Building Bazley's bound for ¹Σg⁺, ³Σu⁺ and ¹Σu⁺ in two electrons on six charges 1/2 (line, R = 3 bohr)

Two electrons move in the continuum around fixed point charges: X(1), X(2), X(3), X(4), X(5) and X(6) lie on a line in that order, with spacing R, where R = 3. In atomic units Ĥ = h₁ + h₂ + 1/r₁₂, with h = −∇²/2 − (1/2)/r_X(1) − (1/2)/r_X(2) − (1/2)/r_X(3) − (1/2)/r_X(4) − (1/2)/r_X(5) − (1/2)/r_X(6). Energies omit the Coulomb energy among the centres, 5·(1/4)/3 + 4·(1/4)/6 + 3·(1/4)/9 + 2·(1/4)/12 + (1/4)/15 = 0.725. The point group is D∞h, of whose rotations about the z axis only multiples of 45° are used to sort the states. In each of the sectors ¹Σg⁺ (totally symmetric), ³Σu⁺ (transforming like z) and ¹Σu⁺, the levels are E₀ ≤ E₁ ≤ …, with each multiplet counted once. Which configurations carry the lower bound on E₀?

Bounds are rounded outwards (lower ones down, upper ones up), and M's diagonal is rounded up with a margin. Gaps and percentages come from the printed numbers.

The states of h below −0.222 are counted by the eigenvalues above 1 of its Birman–Schwinger kernel. Expanding that in 1224 Sturmians, with a bound on the rest, shows that eigenvalue number 24 is at most 0.986, so there are only 23: 5×σg + 4×σu + 3×πu + 2×πg + δg + δu. Gaussian orbitals |i⟩ approximate those, and 2×σg + σu + πg more, marked °, allow for correlation. Bounds on their residuals prove h ≥ Σ eᵢ|i⟩⟨i| − 0.222(1 − P), where P projects on all 28. These are the main ones used below, with their radius about the centre of charge, their mean inverse distance from each kind of centre (which shows where they sit) and their e:

orbital | √⟨r²⟩ | ⟨1/r_X(1)⟩ | ⟨1/r_X(2)⟩ | ⟨1/r_X(3)⟩ | e
1σg | 3.22 | 0.15 | 0.28 | 0.46 | −0.6982
1σu | 4.78 | 0.20 | 0.36 | 0.30 | −0.6281
2σg | 5.70 | 0.25 | 0.31 | 0.27 | −0.5487
2σu | 6.37 | 0.28 | 0.23 | 0.28 | −0.4604
1πu | 4.7 | 0.13 | 0.19 | 0.26 | −0.4178
1πg | 6.2 | 0.15 | 0.20 | 0.19 | −0.3554
4σg | 6.1 | 0.12 | 0.16 | 0.22 | −0.3409
3σu | 8.0 | 0.15 | 0.22 | 0.17 | −0.2917
6σg° | 6.6 | 0.15 | 0.18 | 0.32 | −0.1965
3πg° | 6.6 | 0.15 | 0.21 | 0.21 | −0.1656

Without repulsion a configuration has its bare energy, the sum of its e. A state with an electron outside P is only known to lie above −0.6982 − 0.222 = −0.9202, a ceiling on every bound from these orbitals. Bazley's projection restores part of the repulsion: by Cauchy–Schwarz, 1/r₁₂ is at least the operator that is (Q r₁₂ Q)⁻¹ on a set Q of configurations and 0 elsewhere, so that replacement lowers every level. A bound is set either by an eigenvalue of the matrix inside Q or by something left outside. Q starts from the lowest configuration. Each later step adds the lowest one outside if that holds the bound down, and otherwise the one that gains most at that step. The first few give a certificate: with their bare energies D on a diagonal and a rounded matrix M ≥ Q r₁₂ Q, completing squares in D + M⁻¹ − x leaves as many negative ones as there are eigenvalues below x. That is done with the exact M⁻¹ and shown rounded, without terms under 0.0005, and rounding M and x can leave it a little below the table's row for the same configurations. The conclusions use each table's last row, and not these short certificates.

¹Σg⁺ has 7·8/2 (σg⊗σg) + 5·6/2 (σu⊗σu) + 3·4/2 (πu⊗πu) + 3·4/2 (πg⊗πg) + 1·2/2 (δg⊗δg) + 1·2/2 (δu⊗δu) = 57 configurations. From above, 256 correlated Gaussians give −1.1757, which leaves 0.2207 to recover from bare (1σg)².

added to Q | its bare energy | bound set by | E₀ ≥ | recovered
(1σg)² | −0.6982 − 0.6982 = −1.3964 | (1σu)² | −1.2562 | 63.5%
(1σu)² | −0.6281 − 0.6281 = −1.2562 | 1σg 2σg | −1.2469 | 67.7%
1σg 2σg | −0.6982 − 0.5487 = −1.2469 | Q's matrix | −1.1791 | 98.5%
1σg 4σg | −0.6982 − 0.3409 = −1.0391 | Q's matrix | −1.1785 | 98.7%
(1πu)² | −0.4178 − 0.4178 = −0.8356 | Q's matrix | −1.1781 | 98.9%
1σg 6σg° | −0.6982 − 0.1965 = −0.8947 | Q's matrix | −1.1779 | 99.0%
1σu 2σu | −0.6281 − 0.4604 = −1.0885 | Q's matrix | −1.1777 | 99.1%
all 57 |  | Q's matrix | −1.1773 | 99.3%

For the first four, with x = −1.18:

rows of M | rows of M⁻¹, to four decimals | diagonal of D + M⁻¹ − x
4.08  −1.28  1.24  −0.58 | 0.2771  0.0451  −0.0461  0.0270 | 0.0607
−1.28  5.90  −1.97  −0.08 | 0.0451  0.1991  0.0592  0.0045 | 0.1229
1.24  −1.97  5.66  0.22 | −0.0461  0.0592  0.2078  −0.0105 | 0.1409
−0.58  −0.08  0.22  6.46 | 0.0270  0.0045  −0.0105  0.1576 | 0.2985

The quadratic form is about 0.299(v₄ + 0.090v₁ + 0.015v₂ − 0.035v₃)² + 0.141(v₃ − 0.321v₁ + 0.423v₂)² + 0.0977(v₂ + 0.652v₁)² + 0.0022v₁². Outside Q nothing is below (2σg)² at −1.0974, so E₀ ≥ −1.18, against the table's −1.1785. Ignoring everything outside Q, (1σg)² alone, with its own ⟨r₁₂⟩, would give the false −1.3964 + 1/4.068 ≈ −1.151. Using only M's diagonal would give −1.151, which is 0.0247 above the upper bound.

³Σu⁺ has 7·5 (σg⊗σu) + 3·3 (πu⊗πg) + 1·1 (δg⊗δu) = 45 configurations. From above, 256 correlated Gaussians give −1.1700, which leaves 0.1563 to recover from bare 1σg 1σu.

added to Q | its bare energy | bound set by | E₀ ≥ | recovered
1σg 1σu | −0.6982 − 0.6281 = −1.3263 | 1σu 2σg | −1.1768 | 95.6%
1σu 2σg | −0.6281 − 0.5487 = −1.1768 | Q's matrix | −1.1724 | 98.5%
1σg 2σu | −0.6982 − 0.4604 = −1.1586 | Q's matrix | −1.1721 | 98.7%
1πu 1πg | −0.4178 − 0.3554 = −0.7732 | Q's matrix | −1.1719 | 98.8%
2σg 2σu | −0.5487 − 0.4604 = −1.0091 | Q's matrix | −1.1718 | 98.8%
1σu 4σg | −0.6281 − 0.3409 = −0.9690 | Q's matrix | −1.1716 | 99.0%
1σu 6σg° | −0.6281 − 0.1965 = −0.8246 | Q's matrix | −1.1716 | 99.0%
all 45 |  | Q's matrix | −1.1712 | 99.2%

For the first three, with x = −1.173:

rows of M | rows of M⁻¹, to four decimals | diagonal of D + M⁻¹ − x
6.49  −1.93  1.06 | 0.1683  0.0366  −0.0206 | 0.0150
−1.93  8.20  −1.19 | 0.0366  0.1332  0.0183 | 0.1294
1.06  −1.19  6.54 | −0.0206  0.0183  0.1596 | 0.1740

The quadratic form is about 0.174(v₃ − 0.119v₁ + 0.105v₂)² + 0.128(v₂ + 0.304v₁)² + 0.0008v₁². Outside Q nothing is below 2σg 2σu at −1.0091, so E₀ ≥ −1.173, against the table's −1.1721.

¹Σu⁺ has 7·5 (σg⊗σu) + 3·3 (πu⊗πg) + 1·1 (δg⊗δu) = 45 configurations. From above, 256 correlated Gaussians give −1.0903, which leaves 0.2360 to recover from bare 1σg 1σu.

added to Q | its bare energy | bound set by | E₀ ≥ | recovered
1σg 1σu | −0.6982 − 0.6281 = −1.3263 | 1σu 2σg | −1.1768 | 63.3%
1σu 2σg | −0.6281 − 0.5487 = −1.1768 | 1σg 2σu | −1.1586 | 71.1%
1σg 2σu | −0.6982 − 0.4604 = −1.1586 | Q's matrix | −1.0944 | 98.3%
1πu 1πg | −0.4178 − 0.3554 = −0.7732 | Q's matrix | −1.0937 | 98.6%
1σu 4σg | −0.6281 − 0.3409 = −0.9690 | Q's matrix | −1.0934 | 98.7%
1σg 3σu | −0.6982 − 0.2917 = −0.9899 | Q's matrix | −1.0931 | 98.8%
1πu 3πg° | −0.4178 − 0.1656 = −0.5834 | Q's matrix | −1.0930 | 98.9%
all 45 |  | Q's matrix | −1.0924 | 99.1%

For the first four, with x = −1.095:

rows of M | rows of M⁻¹, to four decimals | diagonal of D + M⁻¹ − x
3.93  −0.85  1.41  −0.44 | 0.2832  0.0310  −0.0549  0.0212 | 0.0519
−0.85  4.80  −1.71  −0.08 | 0.0310  0.2340  0.0564  0.0052 | 0.1522
1.41  −1.71  6.32  0.02 | −0.0549  0.0564  0.1857  −0.0039 | 0.1221
−0.44  −0.08  0.02  6.06 | 0.0212  0.0052  −0.0039  0.1666 | 0.4884

The quadratic form is about 0.488(v₄ + 0.043v₁ + 0.011v₂ − 0.008v₃)² + 0.152(v₂ + 0.202v₁ + 0.371v₃)² + 0.101(v₃ − 0.653v₁)² + 0.0016v₁². Outside Q nothing is below 2σg 2σu at −1.0091, so E₀ ≥ −1.095, against the table's −1.0937. Ignoring everything outside Q, 1σg 1σu alone, with its own ⟨r₁₂⟩, would give the false −1.3263 + 1/3.919 ≈ −1.071. Using only M's diagonal would give −1.072, which is 0.0183 above the upper bound.

Taking out of the full Q every configuration with an orbital of one symmetry lowers the bounds by:

orbitals | ¹Σg⁺ | ³Σu⁺ | ¹Σu⁺
σg | 0.2191 (to bare (1σg)²) | 0.1551 (to bare 1σg 1σu) | 0.2339 (to bare 1σg 1σu)
σu | 0.0789 (to bare (1σu)²) | 0.1551 (to bare 1σg 1σu) | 0.2339 (to bare 1σg 1σu)
πu | 0.0005 | 0.0003 | 0.0009
πg | under 0.0001 | 0.0003 | 0.0009
δg | under 0.0001 | under 0.0001 | under 0.0001
δu | under 0.0001 | under 0.0001 | under 0.0001

The full bounds took 46 s. In the vector that attains each (uncertified), the slack comes from the projected repulsion and from replacing h by e. Those two parts reach from the unrounded bound up to that vector's own true energy, and so need not add up to the gap to the Gaussians' upper bound. That gap is also given relative to the ionization energy (the ion's ground energy, from a separate trial function, less this level's upper bound: −0.698 + 1.175 = 0.477 for ¹Σg⁺, −0.698 + 1.170 = 0.472 for ³Σu⁺, −0.698 + 1.090 = 0.392 for ¹Σu⁺).

sector | leading weights | true − projected repulsion | ⟨h₁ + h₂⟩ − bare | gap
¹Σg⁺ | (1σg)² 0.544, (1σu)² 0.246, 1σg 2σg 0.203 | 0.1537 − 0.1523 = 0.0014 | 0.0007 | 0.0016 (0.34%)
³Σu⁺ | 1σg 1σu 0.881, 1σu 2σg 0.094, 1σg 2σu 0.022 | 0.1373 − 0.1368 = 0.0005 | 0.0007 | 0.0012 (0.25%)
¹Σu⁺ | 1σg 1σu 0.596, 1σg 2σu 0.270, 1σu 2σg 0.127 | 0.1701 − 0.1674 = 0.0027 | 0.0006 | 0.0021 (0.54%)